Four electrons in a triple well, in one dimension

Four electrons (ħ = m = 1) move in the continuum on the whole line, in the potential v(x) = −6 exp(−(x + 2.5)²/0.5625) − 5 exp(−x²/0.5625) − 5 exp(−(x − 2.5)²/0.5625). They have the softened Coulomb repulsion w(r) = 1/√(r² + 0.0625). E is the lowest singlet, and E′ the lowest triplet.

Bounds, including those on v, orbital energies and Onsager's cost, are rounded outwards (lower ones down, upper ones up). Gaps come from the printed numbers.

Cutting the line at ±7 with Neumann conditions can only lower E, and v ≥ −0.001 outside. With one, two, three or four electrons out there, their repulsion dropped and the rest bounded as below, the energy is at least −9.462 − 0.001 = −9.463, −7.071 − 2 × 0.001 = −7.073, −4.032 − 3 × 0.001 = −4.035 or −4 × 0.001 = −0.004. So a lower bound for |x| < 7 holds on the whole line, up to −9.463.

Inside the cuts, orbitals 1 to 6 have energies of at least −4.032, −3.279, −3.191, −1.045, −0.667, −0.156. Dropping w gives E ≥ −2 × 4.032 − 2 × 3.279 = −14.622.

Onsager: w is positive definite, so the four electrons with countercharges 1.1, 0.7 and 0.8 at −2.5, 0 and 2.5 have energy ≥ 0, self-terms included. In place of their repulsion, v gains 1.1w(|x + 2.5|) + 0.7w(|x|) + 0.8w(|x − 2.5|), at a cost of ½(4 + 1.1² + 0.7² + 0.8²)w(0) + 1.33w(2.5) + 0.88w(5) ≤ 13.386. The new levels inside the cuts give E ≥ −2 × 0.797 − 2 × 0.715 − 13.386 = −16.410, worse than dropping w.

A preliminary trial state gives E ≤ −10.56. Bazley's inequality w ≥ P[P(w + c)⁻¹P]⁻¹P − c holds for any projection P and shift c > 0. If P keeps the orbital products with energy under the cutoff −10.56 + 6c, all others stay at or above −10.56, and a finite matrix gives the bound. Projected singly, the pairs in the orbitals (1,1,2,2), even or odd under exchange, would trade means for harmonic means:
pair | number | ⟨w⟩ | 1/⟨1/(w + 0.2)⟩ − 0.2
(1,1) even | 1 | 2.344 | 1.888
(1,2) odd | 3 | 0.325 − 0.006 ≈ 0.319 | 0.289
(1,2) even | 1 | 0.325 + 0.006 ≈ 0.331 | 0.290
(2,2) even | 1 | 1.340 | 0.740
First order is about −14.622 + 2.344 + 3 × 0.319 + 0.331 + 1.340 ≈ −9.650. The cutoff −9.36 keeps 66 singlets and gives −10.927. The best trial state's main configurations in the first eight orbitals have these uncertified weights.
orbitals | energy | in that matrix's lowest state | in the best trial state
(1,1,2,2) | −2 × 4.032 − 2 × 3.279 = −14.622 | 0.5626 | 0.5438
(1,1,3,3) | −2 × 4.032 − 2 × 3.191 = −14.446 | 0.4205 | 0.4183
(1,1,2,3) | −2 × 4.032 − 3.279 − 3.191 = −14.534 | 0.0077 | 0.0070
(1,2,2,6) | −4.032 − 2 × 3.279 − 0.156 = −10.746 | 0.0009 | 0.0025
(2,2,4,4) | −2 × 3.279 − 2 × 1.045 = −8.648 | left out | 0.0020
all others | – | 0.0083 | 0.0264

Rayleigh–Ritz with walls at ±7 gives upper bounds, and gaps are relative to w's effect, 3.99.
c | cutoff | Neumann states | lower | upper | gap | time
0.2 | −9.36 | 66 | −10.93 | −10.55 | 9.5% | 0.11 s
0.5 | −7.56 | 163 | −10.81 | −10.60 | 5.3% | 0.14 s
1 | −4.56 | 590 | −10.74 | −10.62 | 3.0% | 0.54 s
1.5 | −1.56 | 1547 | −10.699 | −10.634 | 1.6% | 2.4 s
At the fixed cutoff −4.56, c = 0.05 gives −10.797, c = 0.5 gives −10.757, c = 1 gives −10.732 and c = 1.1 gives only the omitted states' −4.56 − 6 × 1.1 = −11.16. Altogether −10.699 ≤ E ≤ −10.634.

The same method encloses the other state.
state | bound without w (inside the cuts) | main orbitals and weight | lower | upper | minus E
lowest triplet | −14.534 | (1,1,2,3), 97% | −10.73 | −10.62 | [−0.096, 0.079]

Other repulsions give:
w | E | E′ − E (≥ 0 by Lieb–Mattis)
0.1/√(r² + 0.0625) | [−14.1708, −14.1677] | [0.0349, 0.0407]
0.25/√(r² + 0.0625) | [−13.562, −13.548] | [0, 0.033]
0.5/√(r² + 0.0625) | [−12.609, −12.549] | [0, 0.070]
1.5/√(r² + 0.0625) | [−8.95, −8.79] | [0, 0.18]